Proving the ground-state spin of a seven-site cluster with 10 bonds as the repulsion varies

The seven sites have one orbital each, and the 10 bonds are 1–2–…–7, 1–4, 1–6, 3–5 and 3–6. The Hamiltonian is H = −t Σ hᵢⱼ + U Σ nᵢ↑nᵢ↓, where hᵢⱼ = Σσ (c†ᵢσ cⱼσ + h.c.) hops along a bond. Here t = −1, so energies are in units of |t|.

E(S) is the finite model's lowest energy with six electrons and total spin S. Which spin is lowest at each point of 12 ≤ U ≤ 24?

Lower bounds are rounded down, intervals where the spin is proved are rounded inwards, and those that contain a crossing outwards. Percentages come from the printed intervals.

The one-electron levels are −2.594, −1.329, −0.694, 0, 0.655, 0.810 and 3.152, so six free electrons close a shell below a gap of 0.694. Values on a grid prove nothing in between, but each E is a minimum of functions linear in U, and so is concave. It therefore lies above the chord through any two lower bounds, between their points, and below the straight line ⟨H(U)⟩ of any one trial state, whose slope is that state's number of doubly occupied sites. The lower bounds below come from verified Cholesky factorizations (the numbers of multiplets are 490 for S = 0 and 588 for S = 1; 0.9 s in all), and the lines from the lowest state at each point, rounded upwards.

U | E(0) ≥ | line above E(0) | E(1) ≥ | line above E(1) | other spins ≥
12 | −3.8539 | −4.9546 + 0.0918U | −3.7596 | −4.6405 + 0.0735U | −3.5293
16 | −3.5799 | −4.3924 + 0.0508U | −3.5460 | −4.1597 + 0.0384U | −3.3984
19 | −3.4530 | −4.1217 + 0.0352U | −3.4519 | −3.9382 + 0.0256U | −3.3428
20 | −3.4197 | −4.0499 + 0.0316U | −3.4278 | −3.8812 + 0.0227U | −3.3290
24 | −3.3161 | −3.8261 + 0.0213U | −3.3545 | −3.7093 + 0.0148U | −3.2883

The lines above E(1) from U = 20 and 24 meet at U ≈ 21.759, at a height of −3.3873. The nearest rival chord, under E(0), is at −3.3741 there and clears both ends too, so S = 1 on that whole interval. Between U = 20 and 19, the chord under E(0) minus the line −3.8812 + 0.0227U above E(1) goes from 0.0075 to −0.0031, which gives S = 1 from 20 down to 19.293. The points were chosen one at a time, each near the middle of a long stretch that was still open. Using every interval's chords and the lines from its two ends, they decide this much:

point added | proved | share of the range left open
12 and 24 | S = 0 on (12, 13.6); S = 1 on (22.74, 24) | 76%
20 | S = 0 on (12, 13.85); S = 1 on (19.77, 24) | 49%
16 | S = 0 on (12, 17.58); S = 1 on (19.57, 24) | 17%
19 | S = 0 on (12, 19.09); S = 1 on (19.16, 24) | 0.58%

The singlet and the triplet cross somewhere in 19.09 ≤ U ≤ 19.16. At U = 19 their lines' slopes are 0.0352 and 0.0256, so raising U favours the triplet.